Anticommuting sets for the transverse-field Ising model on an infinite decorated chain of four sites per cell

Each site has a spin ½ with Pauli matrices X, Y, Z, and a string is a product of these. H is the sum of h over all shifts of the site numbers by multiples of 4. Enclose the ground-state energy per cell, e₀, for
  (a) h = Z₁Z₃ + Z₁Z₅ + Z₂Z₃ + Z₂Z₄ + Z₃Z₈ + Z₄Z₈ − X₁ − X₂ − X₃ − X₄
  (b) h = −3Z₁Z₃ − Z₁Z₅ − Z₂Z₃ − 2Z₂Z₄ − 2Z₃Z₈ − Z₄Z₈ − X₁ − X₂ − X₃ − X₄
  (c) h = −Z₁Z₃ − 4Z₁Z₅ − 2Z₂Z₃ − Z₂Z₄ − Z₃Z₈ − Z₄Z₈ − 2X₁ − 2X₂ − X₃ − 2X₄

Bounds are rounded outwards (lower ones down, upper ones up). Percentages come from the rounded numbers as printed.

(a) Giving each term its own lowest eigenvalue, e₀ ≥ −10. After averaging the state over shifts, a string and its shifts have the same mean. These terms anticommute:
  Z₁Z₃ with X₁, X₃
  Z₁Z₅ with X₁, X₅
  Z₂Z₃ with X₂, X₃
  Z₂Z₄ with X₂, X₄
  Z₃Z₈ with X₃, X₈
  Z₄Z₈ with X₄, X₈
A sum Σ aP of mutually anticommuting strings squares to Σ a², so it is at least −√(Σ a²). Splitting the terms into such groups,
  −X₁ + Z₁Z₃ ≥ −√(1 + 1) = −√2
  −X₂ + Z₂Z₃ ≥ −√(1 + 1) = −√2
  −X₃ + Z₃Z₈ ≥ −√(1 + 1) = −√2
  −X₄ + Z₂Z₄ ≥ −√(1 + 1) = −√2
  Z₁Z₅ + Z₄Z₈ ≥ −2 (term by term)
and e₀ ≥ −2 − 4√2 ≥ −7.6569.

Putting a = ⟨P⟩ gives Σ⟨P⟩² ≤ 1 on any such set. These inequalities can be added with weights, even where the sets overlap. The weighted sets
  1 × {Z₁Z₃, X₁}
  1 × {Z₁Z₃, X₃}
  2 × {Z₂Z₃, X₂}
  1 × {Z₂Z₄, X₂}
  1 × {Z₂Z₄, X₄}
  2 × {Z₁Z₅, X₁}
  2 × {Z₃Z₈, X₃}
  2 × {Z₄Z₈, X₄}
add up to 2⟨Z₁Z₃⟩² + 2⟨Z₁Z₅⟩² + 2⟨Z₂Z₃⟩² + 2⟨Z₂Z₄⟩² + 2⟨Z₃Z₈⟩² + 2⟨Z₄Z₈⟩² + 3⟨X₁⟩² + 3⟨X₂⟩² + 3⟨X₃⟩² + 3⟨X₄⟩² ≤ 12. By Cauchy–Schwarz, with each squared coupling divided by its coefficient in that sum,
  ⟨h⟩² ≤ 12·(1/2 + 1/2 + 1/2 + 1/2 + 1/2 + 1/2 + 1/3 + 1/3 + 1/3 + 1/3) = 52,
so e₀ ≥ −2√13 ≥ −7.2112.

For an upper bound, start from the uniform mixture with X₂ = 1, Z₁Z₃ = Z₁Z₅ = Z₃Z₈ = −1, repeated every four sites. With c = cos θ and s = sin θ, U = exp(iθG/2) has U†PU = cP + i·sPG if P anticommutes with G. Apply U, with all its repeats, in turn for
  G = Y₂Z₃, c₁ = 3/5, s₁ = −4/5
  G = Y₃Z₈, c₂ = 12/13, s₂ = 5/13
  G = Y₁Z₃, c₃ = 24/25, s₃ = 7/25
Only products of the fixed strings have nonzero means in the starting state, so ⟨Z₁Z₃⟩ = −c₂c₃ = −288/325, ⟨Z₁Z₅⟩ = −c₃² = −576/625, ⟨Z₂Z₃⟩ = s₁c₂ = −48/65, ⟨Z₂Z₄⟩ = s₁ = −4/5, ⟨Z₃Z₈⟩ = −c₂ = −12/13, ⟨Z₄Z₈⟩ = −1, ⟨X₁⟩ = c₂s₃ = 84/325, ⟨X₂⟩ = c₁ = 3/5, ⟨X₃⟩ = s₂c₃ = 24/65, ⟨X₄⟩ = 0. This gives ⟨h⟩ = −288/325 − 576/625 − 48/65 − 4/5 − 12/13 − 1 − 84/325 − 3/5 − 24/65 ≤ −6.4969.

Hence −7.2112 ≤ e₀ ≤ −6.4969, a gap of 11% of the trial energy's depth below the spectrum's mean (at 0). A ring of 12 sites, which the trial state does not fit, gives −5.570 (uncertified).

(b) Term by term, e₀ ≥ −14. Grouping the terms,
  −X₁ − 3Z₁Z₃ ≥ −√(1 + 9) = −√10
  −X₂ − Z₂Z₃ ≥ −√(1 + 1) = −√2
  −X₃ − 2Z₃Z₈ ≥ −√(1 + 4) = −√5
  −X₄ − 2Z₂Z₄ ≥ −√(1 + 4) = −√5
  −Z₁Z₅ − Z₄Z₈ ≥ −2 (term by term)
and e₀ ≥ −2 − √2 − 2√5 − √10 ≥ −11.0487.

The weighted sets
  3 × {Z₁Z₃, X₁}
  3 × {Z₁Z₃, X₃}
  2 × {Z₂Z₃, X₂}
  3 × {Z₂Z₄, X₂}
  1 × {Z₂Z₄, X₄}
  2 × {Z₁Z₅, X₁}
  2 × {Z₃Z₈, X₃}
  2 × {Z₃Z₈, X₈}
  2 × {Z₄Z₈, X₄}
add up to 6⟨Z₁Z₃⟩² + 2⟨Z₁Z₅⟩² + 2⟨Z₂Z₃⟩² + 4⟨Z₂Z₄⟩² + 4⟨Z₃Z₈⟩² + 2⟨Z₄Z₈⟩² + 5⟨X₁⟩² + 5⟨X₂⟩² + 5⟨X₃⟩² + 5⟨X₄⟩² ≤ 20. By Cauchy–Schwarz,
  ⟨h⟩² ≤ 20·(9/6 + 1/2 + 1/2 + 4/4 + 4/4 + 1/2 + 1/5 + 1/5 + 1/5 + 1/5) = 116,
so e₀ ≥ −2√29 ≥ −10.7704.

For an upper bound, take these blocks side by side (unnormalized, with Z = 1 on ↑), repeated every four sites:
  |↑↓↓⟩ + |↓↑↓⟩ + |↓↓↑⟩ + 7|↓↓↓⟩ on sites 1, 3 and 8, with ⟨X₁⟩ = ⟨X₃⟩ = ⟨X₈⟩ = 7/26, ⟨Z₁⟩ = ⟨Z₃⟩ = ⟨Z₈⟩ = −25/26, ⟨Z₁Z₃⟩ = ⟨Z₃Z₈⟩ = 12/13
  |↑⟩ + 6|↓⟩ on site 2, with ⟨X₂⟩ = 12/37, ⟨Z₂⟩ = −35/37
A term's mean is the product of its parts' means in the blocks. This gives ⟨h⟩ = −3·(12/13) − (−25/26)·(−25/26) − (−35/37)·(−25/26) − 2·(−35/37)·(−25/26) − 2·(12/13) − (−25/26)·(−25/26) − 7/26 − 12/37 − 7/26 − 7/26 ≤ −10.3252.

Hence −10.7704 ≤ e₀ ≤ −10.3252, a gap of 4.3% of the trial energy's depth below the spectrum's mean (at 0). A ring of 12 sites gives −10.434 (uncertified).

(c) Term by term, e₀ ≥ −17. Grouping the terms,
  −2X₁ − 4Z₁Z₅ ≥ −√(4 + 16) = −2√5
  −2X₂ − 2Z₂Z₃ ≥ −√(4 + 4) = −2√2
  −X₃ − Z₁Z₃ ≥ −√(1 + 1) = −√2
  −2X₄ − Z₂Z₄ ≥ −√(4 + 1) = −√5
  −Z₃Z₈ − Z₄Z₈ ≥ −2 (term by term)
and e₀ ≥ −2 − 3√2 − 3√5 ≥ −12.9509.

The weighted sets
  2 × {Z₁Z₃, X₃}
  4 × {Z₂Z₃, X₂}
  1 × {Z₂Z₄, X₂}
  1 × {Z₂Z₄, X₄}
  7 × {Z₁Z₅, X₁}
  2 × {Z₃Z₈, X₈}
  2 × {Z₄Z₈, X₄}
add up to 2⟨Z₁Z₃⟩² + 7⟨Z₁Z₅⟩² + 4⟨Z₂Z₃⟩² + 2⟨Z₂Z₄⟩² + 2⟨Z₃Z₈⟩² + 2⟨Z₄Z₈⟩² + 7⟨X₁⟩² + 5⟨X₂⟩² + 2⟨X₃⟩² + 5⟨X₄⟩² ≤ 19. By Cauchy–Schwarz,
  ⟨h⟩² ≤ 19·(1/2 + 16/7 + 4/4 + 1/2 + 1/2 + 1/2 + 4/7 + 4/5 + 1/2 + 4/5) = 10583/70,
so e₀ ≥ −12.2958.

For an upper bound, take these blocks side by side, repeated every four sites:
  |↑⟩ + 7|↓⟩ on site 1, with ⟨X₁⟩ = 7/25, ⟨Z₁⟩ = −24/25
  |↑↑⟩ + 2|↑↓⟩ + |↓↑⟩ + 6|↓↓⟩ on sites 2 and 3, with ⟨X₂⟩ = 13/21, ⟨Z₂⟩ = −16/21, ⟨X₃⟩ = 8/21, ⟨Z₃⟩ = −19/21, ⟨Z₂Z₃⟩ = 16/21
  |↑⟩ + 4|↓⟩ on site 4, with ⟨X₄⟩ = 8/17, ⟨Z₄⟩ = −15/17
This gives ⟨h⟩ = −(−24/25)·(−19/21) − 4·(−24/25)·(−24/25) − 2·(16/21) − (−16/21)·(−15/17) − (−19/21)·(−15/17) − (−15/17)·(−15/17) − 2·(7/25) − 2·(13/21) − 8/21 − 2·(8/17) ≤ −11.4481.

Hence −12.2958 ≤ e₀ ≤ −11.4481, a gap of 7.4% of the trial energy's depth below the spectrum's mean (at 0). A ring of 12 sites gives −11.510.